Which solvable potential comes closest to a Coulomb, logarithmic and linear potential for strangeonium?

In the continuum in three dimensions, H = −2∇² + V(r), in GeV and GeV⁻¹, for two quarks of mass 0.5, with V(r) = −0.25/r + 0.2 ln r + 0.1r. With n radial nodes, bound the levels (n = 0, ℓ = 3), (n = 1, ℓ = 2), (n = 2, ℓ = 1) and (n = 3, ℓ = 0) by pointwise comparison with solvable potentials. Errors, in brackets, are relative to the kinetic energy.

Bounds are rounded outwards (lower ones down, upper ones up). Errors and the gap come from the printed numbers.

Let U be V plus the centrifugal term. If U − W ≥ c everywhere, min–max puts each level above c plus W's level, and U − W ≤ c puts it below. Each c is proved in interval arithmetic, for rounded parameters. Only some of the forms tried are listed. On each side the last is the best, leaving aside any that barely improves on a simpler one. Errors are measured from the middle of the node count's interval.

For n = 0, ℓ = 3, U = −0.25/r + 0.2 ln r + 0.1r + 24/r², and a validated node count gives 1.76783 < E < 1.76784, with a kinetic energy near 0.537.
- The Coulomb form, W = 2[s(s − 1)/r² − b/r], has the level 2[−b²/(2n + 2s)²]. With s = 4 and b = 4.08: W = 24/r² − 8.16/r and U − W ≥ 2.2046, tightest at r ≈ 8.0. Adding 2[−(4.08/8)²] ≈ −0.5202 gives E ≥ 1.684 (16%).
- The Pöschl–Teller form, W = 2[α²s(s − 1)/sinh²(αr) − α²b(b + 1) sech²(αr)], has the level 2[−α²(b − s − 2n)²] if b > s + 2n. With α = 0.071, s = 3.68 and b = 13.9: W = 0.0994327168/sinh²(0.071r) − 2.08808302 sech²(0.071r) and U − W ≥ 2.81769, tightest at r ≈ 10. Adding 2[−(0.071·10.22)²] ≈ −1.05305 gives E ≥ 1.7646 (0.60%).
- From below, the search found no gain from moving s away from 4 in the Coulomb form.
- The oscillator form, W = 2[s(s − 1)/r² + b²r²], has the level 2[b(4n + 2s + 1)]. With s = 4 and b = 0.0604: W = 24/r² + 0.00729632r² and U − W ≤ 0.7217, tightest at r ≈ 8.7. Adding 2[0.0604·9] ≈ 1.0872 gives E ≤ 1.809 (7.7%).
- The trigonometric Rosen–Morse form, W = 2[s(s − 1)α²/sin²(αr) − bα cot(αr)], has the level 2[−b²/(2n + 2s)² + α²(n + s)²] inside a wall at π/α. With α = 0.12, s = 4.91 and b = 4.03: W = 0.55290528/sin²(0.12r) − 0.9672 cot(0.12r) and U − W ≤ 1.41509, tightest at r ≈ 5.8 and 10. Adding 2[0.5892² − (4.03/9.82)²] ≈ 0.35748 gives E ≤ 1.7726 (0.89%).
- From above, the search found no gain from moving s away from 4 in the oscillator form.
The gap is 1.5%. This is how far the two best curves lie from U:
r | 4.4 | 6.2 | 8.3 | 11 | 13
probability inside r | 2% | 15% | 50% | 87% | 97%
Pöschl–Teller, below | 0.01201 | 0.00053 | 0.00135 | 0.00090 | 0.01306
trigonometric Rosen–Morse, above | 0.01590 | 0.00087 | 0.00197 | 0.00130 | 0.02185

For n = 1, ℓ = 2, U = −0.25/r + 0.2 ln r + 0.1r + 12/r², and a validated node count gives 1.9343 < E < 1.9344, with a kinetic energy near 0.590.
- Coulomb, with s = 3 and b = 4.07: W = 12/r² − 8.14/r and U − W ≥ 2.202, tightest at r ≈ 8.0. Adding 2[−(4.07/8)²] ≈ −0.5177 gives E ≥ 1.684 (42%).
- Pöschl–Teller, with α = 0.072, s = 2.7 and b = 14.1: W = 0.04758912/sinh²(0.072r) − 2.20745088 sech²(0.072r) and U − W ≥ 2.8402, tightest at r ≈ 4.2 and 12. Adding 2[−(0.072·9.4)²] ≈ −0.9161 gives E ≥ 1.924 (1.8%).
- Oscillator, with s = 3 and b = 0.0553: W = 12/r² + 0.00611618r² and U − W ≤ 0.824, tightest at r ≈ 10. Adding 2[0.0553·11] ≈ 1.2166 gives E ≤ 2.041 (18%).
- Trigonometric Rosen–Morse, with α = 0.12, s = 4.02 and b = 3.9: W = 0.34964352/sin²(0.12r) − 0.936 cot(0.12r) and U − W ≤ 1.5272, tightest at r ≈ 4.4 and 12. Adding 2[0.6024² − (3.9/10.04)²] ≈ 0.4240 gives E ≤ 1.952 (3.0%).

For n = 2, ℓ = 1, U = −0.25/r + 0.2 ln r + 0.1r + 4/r², and a validated node count gives 2.0994 < E < 2.0995, with a kinetic energy near 0.643.
- Coulomb, with s = 2 and b = 4.04: W = 4/r² − 8.08/r and U − W ≥ 2.1945, tightest at r ≈ 7.9. Adding 2[−(4.04/8)²] ≈ −0.5101 gives E ≥ 1.684 (65%).
- Pöschl–Teller, with α = 0.075, s = 1.75 and b = 14: W = 0.014765625/sinh²(0.075r) − 2.3625 sech²(0.075r) and U − W ≥ 2.8364, tightest at r ≈ 2.7 and 13. Adding 2[−(0.075·8.25)²] ≈ −0.7657 gives E ≥ 2.070 (4.6%).
- Oscillator, with s = 2 and b = 0.052: W = 4/r² + 0.005408r² and U − W ≤ 0.9026, tightest at r ≈ 11. Adding 2[0.052·13] ≈ 1.3520 gives E ≤ 2.255 (24%).
- Trigonometric Rosen–Morse, with α = 0.13, s = 2.89 and b = 3.05: W = 0.18461898/sin²(0.13r) − 0.793 cot(0.13r) and U − W ≤ 1.5356, tightest at r ≈ 2.9 and 13. Adding 2[0.6357² − (3.05/9.78)²] ≈ 0.6137 gives E ≤ 2.150 (7.9%).

For n = 3, ℓ = 0, U = −0.25/r + 0.2 ln r + 0.1r, and a validated node count gives 2.2620 < E < 2.2621, with a kinetic energy near 0.696.
- Pöschl–Teller, with α = 0.083, s = 0.79 and b = 13.3: W = −0.0022857702/sinh²(0.083r) − 2.62043782 sech²(0.083r) and U − W ≥ 2.7622, tightest at r ≈ 1.2 and 14. Adding 2[−(0.083·6.51)²] ≈ −0.5839 gives E ≥ 2.178 (12%).
- Oscillator, with s = 1 and b = 0.0484: W = 0.00468512r² and U − W ≤ 1.0032, tightest at r ≈ 13. Adding 2[0.0484·15] ≈ 1.4520 gives E ≤ 2.456 (28%).
- Trigonometric Rosen–Morse, with α = 0.13, s = 2.1 and b = 2.68: W = 0.078078/sin²(0.13r) − 0.6968 cot(0.13r) and U − W ≤ 1.6568, tightest at r ≈ 2.1 and 15. Adding 2[0.663² − (2.68/10.2)²] ≈ 0.7411 gives E ≤ 2.398 (20%).

By these comparisons, the step from (n = 0, ℓ = 3) up to (n = 1, ℓ = 2) is between 0.151 and 0.188, which proves their order.